C–H stretches of ethyl isocyanate with 4 quanta

In ethyl isocyanate (SMILES CCN=C=O), with the dihedral C–C–N–C near 180°, take 2 C–H bonds that share their C atom, namely those of the CH₂ group, and no other motion. With Δrᵢ a bond's extension and Morse parameters a = 1.98 Å⁻¹, let xᵢ = aᵢΔrᵢ ∈ ℝ, pᵢ = −i∂/∂xᵢ and yᵢ = 1 − exp(−xᵢ). Masses, angles and B3LYP/def2-SVP force constants, rounded, give in cm⁻¹

H = 71.1(p₁² + p₂²) − 3.18p₁p₂ + 32800(y₁² + y₂²) + 640y₁y₂.

With eigenvalues E₀ ≤ E₁ ≤ … counted by multiplicity, enclose the cluster E₁₀ to E₁₄, in which the bonds share 4 quanta. All claims are about this model, not about experiment.

Bounds, including derived ones and the highest Ritz value, are rounded outwards (lower ones down, upper ones up), and the fraction paid for each cross term is rounded up. Percentages come from the printed numbers.

Uncoupled, the Morse levels are 3054.230(v + ½) − 71.1(v + ½)². In products of those states the cluster's diagonal energies are 13816.7 for |40⟩, |04⟩; 14247.5 for |31⟩, |13⟩; 14391.1 for |22⟩. Moving one quantum gives elements such as ⟨40|H|31⟩ = −31.7 and ⟨31|H|22⟩ = −39.0; for harmonic bonds 1 and 2 with a single quantum it would be −1.59·21.48 + 320/21.48 = −19.3, where 21.48 is √(32800/71.1). The eigenvalues of this block are the usual local-mode estimate, and are not bounds.

To count levels, pay for each cross term out of its two squares (2|ab| ≤ a² + b²). That leaves 0.977 of the pᵢ² terms and 0.99 of the yᵢ² terms, so H is at least a sum of Morse oscillators with levels 3003.769(v + ½) − 69.4647(v + ½)². It gives E₁₀ ≥ 13594.8, which is 218 too low. But it has just 15 states with at most 4 quanta, and the lowest of the others, |05⟩, proves E₁₅ ≥ 15903.9.

That is 1493 above the highest Ritz value in those 15 products, 14411.11, so Temple's inequality, with that Ritz vector's variance, gives E₁₄ ≥ 14399.68. For the other levels it would divide by spacings inside the cluster. Lehmann's method needs only the outer gap: if (H − λ)(H − 15903.9) is negative on a j-dimensional space, then E_(15−j) > λ. The table gives the distance between Lehmann's and Ritz's bounds before rounding (but with their floating-point margins), for three levels and for the widest in the cluster, which is also given relative to the cluster's spread of 595.

quanta in the basis | functions | E₀ | E₁₀ | E₁₄ | widest | widest/spread | time
≤ 4 | 15 | 0.00014 | 4.7 | 11 | 11 | 1.8% | 20 ms
≤ 6 | 28 | 2.8×10⁻⁶ | 0.95 | 1.5 | 2.4 | 0.40% | 30 ms
≤ 8 | 45 | 4.1×10⁻⁷ | 0.037 | 0.042 | 0.075 | 0.013% | 30 ms
≤ 10 | 66 | 3.9×10⁻⁷ | 0.0024 | 0.0020 | 0.0028 | 0.00047% | 40 ms

The best enclosures are 3018.64159 ≤ E₀ ≤ 3018.64160 and the following. The last column is the Ritz state's weight on products with all quanta in one bond, uncertified.

level | enclosure | block's eigenvalue | which is | weight
E₁₀ | [13812.5078, 13812.5104] | 13814.28 | too high | 0.99
E₁₁ | [13812.6522, 13812.6547] | 13814.43 | too high | 0.99
E₁₂ | [14227.0233, 14227.0262] | 14228.92 | too high | 0.01
E₁₃ | [14250.2841, 14250.2867] | 14252.14 | too high | 0.01
E₁₄ | [14407.9208, 14407.9229] | 14409.70 | too high | 0.0002

The same calculation encloses the lower clusters. The lowest 2 levels of a cluster span [35.845, 35.846] with 1 quantum, [9.4762, 9.4763] with 2, [1.3126, 1.3130] with 3 and [0.1418, 0.1469] with 4. So for these C–H bonds the span provably shrinks from 1 to 4 quanta.

Gaps and ratios use the printed bounds unless stated. Intermediate decimals and uncertified values are each rounded from full precision.